Is Seidl's plan optimal for five electrons with a softened Coulomb repulsion?

On a continuous line, the unit cells from x = 0 to 8 have constant densities ρ = A 0.3, B 0.7, C 0.9, D 0.8, E 0.3, F 0.3, G 0.8, H 0.9. Pairs at distance d repel with w = 1/√(d² + 2.25). V is the least mean repulsion of any plan, a joint distribution of the 5 positions with density ρ.

Bounds on V are rounded outwards (lower ones down, upper ones up), and percentages come from the printed numbers. Numbers after “at least” are rounded down, and those after “within” up, as is the constant κ.

With ∫xρ = 21.2 and ∫x²ρ ≈ 117.067, the mean d² of a pair is at most (1/2)(117.067 − 449.44/5) ≈ 13.59, which would need a fixed centre of mass. As w is falling and convex in d², V ≥ 2.512.

The running totals of ρ are 0.3, 1, 1.9, 2.7, 3, 3.3, 4.1, 5. Seidl's plan puts particles where they reach t, t + 1, t + 2, t + 3 and t + 4, for t uniform in (0, 1), moving linearly through
t | positions | repulsion, at the unrounded positions
0 | 0, 2, 3.13, 5, 6.88 | 3.130
0.1 | 0.33, 2.11, 3.25, 5.33, 7 | 3.164
0.3 | 1, 2.33, 3.5, 6, 7.22 | 3.272
0.7 | 1.57, 2.78, 4, 6.5, 7.67 | 3.306
0.9 | 1.86, 3, 4.67, 6.75, 7.89 | 3.292
1 | 2, 3.13, 5, 6.88, 8 | 3.297
Integrating over t gives V ≤ 3.26183. The plan would be optimal if w were convex in d, but w is concave below d ≈ 1.06. The tangent at d = 1.91 stays under w down to 0, and using it on that stretch makes w convex and gives V ≥ 3.22760. The two differ because neighbours come within 1.13.

A plan on cell centres becomes a continuous one, with the same distances, when all particles slide together across their cells. This one gives V ≤ 3.300:
probability | cells | d | repulsion, rounded
0.3 | ACDFH | 2, 3, 5, 7, 1, 3, 5, 2, 4, 2 | 3.108
0.1 | BCDGG | 1, 2, 5, 5, 1, 4, 4, 3, 3, 0 | 3.624
0.2 | BCDGH | 1, 2, 5, 6, 1, 4, 5, 3, 4, 1 | 3.375
0.3 | BCEGH | 1, 3, 5, 6, 2, 4, 5, 2, 3, 1 | 3.285
0.1 | BDDGH | 2, 2, 5, 6, 0, 3, 4, 3, 4, 1 | 3.439

For a lower bound, take any plan and round each coordinate up or down at random, independently and without bias, to a mesh of spacing h. That adds a variance of h²/6 on average, so if w″ ≤ κ the repulsion rises by at most κh²/6 for each pair, or 5κh²/3 in all. Here w″ peaks at d² = 3.375, and κ = 0.06 suffices. Whatever the plan, each cell's weight goes equally to its ends, giving node occupations m. So for any potential u on the nodes, the rounded plan costs at least the mesh bound, Σmu + min(repulsion − Σu), minimized over all their configurations. For h = 1, with an optimal u rounded:
x = 0, 1, 2, 3, 4, 5, 6, 7, 8: m = 0.15, 0.5, 0.8, 0.85, 0.55, 0.3, 0.55, 0.85, 0.45; u = 0, 0.271, 0.557, 0.658, 0.605, 0.575, 0.534, 0.455, 0.177
Rounded down, Σmu is 2.4057 and the minimum is 0.8622, with particles at 2, 2, 4, 6 and 8.

Finer meshes, with upper bounds from sliding plans across cells of side h (the best of which stands for V in gap/V), give
h | nodes | mesh bound | 5κh²/3, rounded up | V ≥ | V ≤ | gap/V | time
1 | 9 | 3.267 | 0.100 | 3.167 | 3.300 | 4.1% | 0.03 s
1/2 | 17 | 3.261 | 0.025 | 3.236 | 3.275 | 1.2% | 0.07 s
1/4 | 33 | 3.2603 | 0.0063 | 3.2540 | 3.2645 | 0.32% | 1 s
1/8 | 65 | 3.26092 | 0.00157 | 3.25935 | 3.26194 | 0.079% | 13 s

The best of these bounds are 3.25935 ≤ V ≤ 3.26183, so Seidl's plan is within 0.077%, but not proved optimal. Changing the range in w = 1/√(d² + s), and taking the better of the mesh h = 1/8 and the bounds from Seidl's plan:
s | V ≥ | V ≤ | Seidl's plan | which is
0.25 | 4.0906 | 4.0907 | 4.0907 | optimal, as the tangent at d = 0.64 leaves w unchanged at all its distances
1 | 3.6788 | 3.6812 | 3.6812 | within 0.066%, but not proved optimal
6.25 | 2.58941 | 2.59022 | 2.59890 | too high by at least 0.33%
20.25 | 1.79833 | 1.79857 | 1.80572 | too high by at least 0.39%